Ising model on the stuffed kagome lattice, with J₁, J₁′ and J₂′

The infinite stuffed kagome lattice consists of the integer points (x, y), of type A where x and y are both even and B elsewhere, with metric R² = x² + xy + y². Each site has a spin σ = ±1, and H = Σ J σᵢσⱼ, counting each pair once, with couplings labelled by symmetry class.

class | R² | example | pairs per site
1 | 1 | (0,0) to (1,0), A–B | 3/2
1′ | 1 | (1,0) to (0,1), B–B | 3/2
2′ | 3 | (−1,0) to (0,1), B–B | 3/2

Bound the ground-state energy per site, E₀, for (J₁, J₁′, J₂′) = (8, −5, 7), (−3, −2, 3), (−3, 2, 1), (3, 2, −1) and (3, −1, 1).

With spatial averages C = ⟨σᵢσⱼ⟩, the energy per site is E = (3/2)J₁C₁ + (3/2)J₁′C₁′ + (3/2)J₂′C₂′. An inequality that holds in every state of a small cluster can be averaged over all the cluster's symmetry images. That makes it a linear constraint on these moments in any configuration, periodic or not. Below, a, b, c, … are the values on a cluster's sites, in order, and brackets give the classes of their pairs. Each step adds a constraint that the last optimum violates, and minimizes E again. The steps were picked from a wider search, with the final certificate known.

For (8, −5, 7), E = 12C₁ − (15/2)C₁′ + (21/2)C₂′. Term by term, E ≥ −30 at the moments (C₁, C₁′, C₂′) = (−1, 1, −1).
On the triangle a (−1,0), b (0,0), c (0,1) [ab, bc in class 1; ac in 2′], ⟨(a+b+c)²⟩ = 3 + 4C₁ + 2C₂′ ≥ 1, as the sum is odd, so L₁ = 1 + 2C₁ + C₂′ ≥ 0. It was −2 at the last optimum; now linear programming gives E ≥ −18 at (0, 1, −1).
On the triangle a (1,0), b (−1,1), c (0,1) [ac, bc in 1′; ab in 2′], (a+b−c)² ≥ 1 gives L₂ = 1 − 2C₁′ + C₂′ ≥ 0. It was −2; now E ≥ −21/2 at (0, 0, −1).
On (1,−1), (−1,0), (0,1) [all pairs in class 2′], (a+b+c)² ≥ 1 gives L₃ = 1 + 3C₂′ ≥ 0. It was −2; now E ≥ −10 at (−1/3, 1/3, −1/3).
The certificate is E + 10 = 6L₁ + (15/4)L₂ + (1/4)L₃, in which no term is negative. From above, a search of periodic cells suggests σ = −1 only at (1,0), (0,1), (1,1), (1,2), with periods (2,0), (−2,4) (8-site cell). Per cell 8 of 12, 4 of 12 and 8 of 12 pairs are antiparallel, which matches the optimum, so E₀ = −10.
Relative to the ordering energy (a uniformly random configuration’s energy minus this one’s), 10, the gap went 200%, 80%, 5.0%, 0, and dropping one constraint reopens it to 80% (L₁), 50% (L₂) or 5.0% (L₃). For general couplings the multipliers are 3J₁/4 on L₁, −3J₁′/4 on L₂ and (J₁′ + 2J₂′ − J₁)/4 on L₃. Varying J₁′ alone, the proof holds for −6 ≤ J₁′ ≤ 0. Below −6 the structure is beaten by σ = +1 on type A and σ = −1 on type B, with moments (−1, 1, 1). Above 0 it is beaten by σ = −1 only where x ≡ 1 mod 2 (4-site cell), with moments (−1/3, −1/3, −1/3).

For (−3, −2, 3), E = −(9/2)C₁ − 3C₁′ + (9/2)C₂′. With L₁ to L₃, E ≥ −7 at (1, 1/3, −1/3).
On the sites of L₁, (a−b+c)² ≥ 1 gives L₄ = 1 − 2C₁ + C₂′ ≥ 0. It was −4/3; now E ≥ −4 at (1/3, 1/3, −1/3).
The certificate is E + 4 = (3/2)L₂ + (1/4)L₃ + (9/4)L₄. Take σ = −1 only where y ≡ 1 mod 4 (8-site cell). Per cell 4 of 12, 4 of 12 and 8 of 12 pairs are antiparallel, which matches the optimum, so E₀ = −4.
Relative to the ordering energy, 4, the gap went 75%, 0, and dropping one constraint reopens it to 50% (L₂), 13% (L₃) or 75% (L₄). As C₁ = 1/3 + (1/6)L₃ − (1/2)L₄, any configuration within ε of E₀ has 1/3 − (2/9)ε ≤ C₁ ≤ 1/3 + (2/3)ε.

For (−3, 2, 1), E = −(9/2)C₁ + 3C₁′ + (3/2)C₂′. With L₁ to L₄, E ≥ −6 at (1, −1, 1).
On (0,0), (1,0), (0,1) [ab, ac in 1; bc in 1′], (b+c−a)² ≥ 1 gives L₅ = 1 − 2C₁ + C₁′ ≥ 0. It was −2; now E ≥ −7/2 at (0, −1, −1/3).
On (1,0), (0,1), (1,1) [all pairs in class 1′], (a+b+c)² ≥ 1 gives L₆ = 1 + 3C₁′ ≥ 0. It was −2; now E ≥ −3 at (1/3, −1/3, −1/3).
The certificate is E + 3 = (1/2)L₃ + (9/4)L₅ + (1/4)L₆. Take σ = −1 only at (0,1), with periods (2,0), (0,2) (4-site cell). Per cell 2 of 6, 4 of 6 and 4 of 6 pairs are antiparallel, which matches the optimum, so E₀ = −3.
Relative to the ordering energy, 3, the gap went 100%, 17%, 0, and dropping one constraint reopens it to 33% (L₅) or 17% (L₆). Dropping just L₃ costs nothing. As C₁ = 1/3 − (1/2)L₅ + (1/6)L₆, any configuration within ε of E₀ has 1/3 − (2/9)ε ≤ C₁ ≤ 1/3 + (2/3)ε.

For (3, 2, −1), E = (9/2)C₁ + 3C₁′ − (3/2)C₂′. With L₁ to L₆, E ≥ −7 at (−1, −1/3, 1).
On the sites of L₅, (a+b+c)² ≥ 1 gives L₇ = 1 + 2C₁ + C₁′ ≥ 0. It was −4/3; now E ≥ −4 at (−1/3, −1/3, 1).
The certificate is E + 4 = (1/4)L₆ + (9/4)L₇ + (3/2)(1 − C₂′). Take σ = −1 only at (1,0), (0,1), (2,1), (3,1), (1,2), (1,3), with periods (2,2), (−2,4) (12-site √3×√3 cell). Per cell 12 of 18, 12 of 18 and 0 of 18 pairs are antiparallel, which matches the optimum, so E₀ = −4.
Relative to the ordering energy, 4, the gap went 75%, 0, and dropping one constraint reopens it to 13% (L₆) or 75% (L₇). In this structure (0,4) and (0,2) and their periodic copies can each change at no cost, and no two share a term, so the residual entropy is at least (1/6) ln 2 per site.

For (3, −1, 1), E = (9/2)C₁ − (3/2)C₁′ + (3/2)C₂′. With L₁ to L₇, E ≥ −9/2 at (−1, 1, 1).
The certificate is E + 9/2 = (3/2)L₁ + (3/2)(1 + C₁) + (3/2)(1 − C₁′). Take σ = +1 on type A and σ = −1 on type B. Per cell 6 of 6, 0 of 6 and 0 of 6 pairs are antiparallel, which matches the optimum, so E₀ = −9/2.
For general couplings the multipliers are 3J₂′/2 on L₁, (3J₁ − 6J₂′)/2 on (1 + C₁) and −3J₁′/2 on (1 − C₁′). Varying J₂′ alone, the proof holds for 0 ≤ J₂′ ≤ 3/2.

The searches whose results were kept took under 0.01 s, with candidate clusters and inequalities already listed.